Gap of an XYZ ferromagnet at its factorizing field on the honeycomb bilayer

Spins ½ sit on the honeycomb bilayer (each site has 3 in-plane bonds and 1 interlayer bond). H sums a term h over the bonds: P + (3/2)Q on in-plane bonds and 2P + 3Q on interlayer bonds, where P projects on 2|↑↑⟩ − 3|↓↓⟩ and Q on the singlet. Bound the least nonzero level Δ in the limit of large tori.

All bounds are rounded outwards (lower ones down, upper ones up). The percentage width comes from the printed bounds.

In Pauli matrices, h = 5/8 − (63/104)XX′ − (15/104)YY′ − (1/8)ZZ′ − (5/52)(Z + Z′) on in-plane bonds and h = 5/4 − (63/52)XX′ − (15/52)YY′ − (1/4)ZZ′ − (5/26)(Z + Z′) on interlayer bonds. The two uniform products of |↑⟩ ± (√6/3)|↓⟩ have zero energy, and overlap by 1/5 per site.

Upper bounds. Call one ground state's spin 0 and the orthogonal spin 1. Then h on in-plane bonds gives 01 the energy 63/52 and 11 the energy 1/13, with amplitude −15/52 for 01 ↔ 10 and −√6/13 for 01 ↔ 11; h on interlayer bonds gives 01 the energy 63/26 and 11 the energy 2/13, with amplitude −15/26 for 01 ↔ 10 and −2√6/13 for 01 ↔ 11. Waves of a few flips become orthogonal to both ground states on large tori. One flip spread evenly over all sites costs 3 × 12/13 + 1 × 24/13 = 60/13. The normalized uniform waves of one flip, two on in-plane bonds and two on interlayer bonds have the matrix [[60/13,−6/13,−4√3/13], [−6/13,127/13,0], [−4√3/13,0,193/26]], whose lowest level gives Δ ≤ 4.48. Bloch waves of all configurations within 1, 2 moves of one flip (12, 54 per cell, 0.05 s) give 4.48, 4.47, and 94.9% of the best one's weight is on single flips. Allowing up to 4 moves gains nothing in the first 3 digits.

Lower bounds come from H² ≥ γH. In H², products of disjoint bonds are ≥ 0, and adjacent ones obey {h,h′} ≥ −c(h + h′), with c set by the worse parity sector of three spins:
in-plane then in-plane, on ↓↑↑, ↑↓↑, ↑↑↓, ↓↓↓: h + h′ = [[55,−39,0,−24], [−39,78,−39,0], [0,−39,55,−24], [−24,0,−24,72]]/52, {h,h′} = [[1248,−2145,2097,−1800], [−2145,3042,−2145,1872], [2097,−2145,1248,−1800], [−1800,1872,−1800,2592]]/2704, c = 0.2969 ≤ 0.297
in-plane then interlayer, on ↓↑↑, ↑↓↑, ↑↑↓, ↓↓↓: h + h′ = [[71,−39,0,−48], [−39,117,−78,0], [0,−78,94,−24], [−48,0,−24,108]]/52, {h,h′} = [[1248,−2145,2097,−1800], [−2145,3042,−2145,1872], [2097,−2145,1248,−1800], [−1800,1872,−1800,2592]]/1352, c = 0.4214 ≤ 0.422
Also h ≤ h² ≤ (3/2)h on in-plane bonds and 2h ≤ h² ≤ 3h on interlayer bonds. So the weakest bonds, the in-plane ones, are left with γ = 1 − 4 × 0.297 − 2 × 0.422 ≈ −1.0, which proves nothing.

Knabe's argument squares the star of bonds at each site, which counts each adjacent pair once and each h² twice. The star of 4 has gap ≥ 1.116. Then the weakest bonds, the interlayer ones, are left with γ = 1.116 + 1.116 − 3 ≈ −0.77, which proves nothing.
The squares of bonds have gap ≥ 1.988 (a root of 338x⁴ − 6084x³ + 37825x² − 96315x + 84510). Square each instead, correct the count of h², and pay c for the adjacent pairs left over. Then the weakest bonds, the interlayer ones, are left with γ = 3 × 1.988 − 6 ≈ −0.036, which proves nothing.

A semidefinite program instead splits H² − γH, sharing out its nearby products and each P and Q among clusters so that every cluster's operator is ≥ 0:
clusters added | shapes so far | unknown weights | Δ ≥ | seconds
three connected sites | 2 | 6 | fails (≈ −0.49) | 0.02
a site with its neighbours and all their mutual bonds | 3 | 12 | 0.988 | 0.04
loops of 4 and 6 sites | 5 | 24 | 2.71 | 0.09
all connected sets of 4 | 11 | 60 | 2.74 | 0.1
all connected sets of 5 | 25 | 236 | 3.08 | 0.6
two loops with a common bond, up to 7 sites | 26 | 250 | 3.18 | 0.6
Without the products of disjoint bonds, the last row would give 1.00.

So 3.18 ≤ Δ ≤ 4.47, a width of 29% of the upper bound.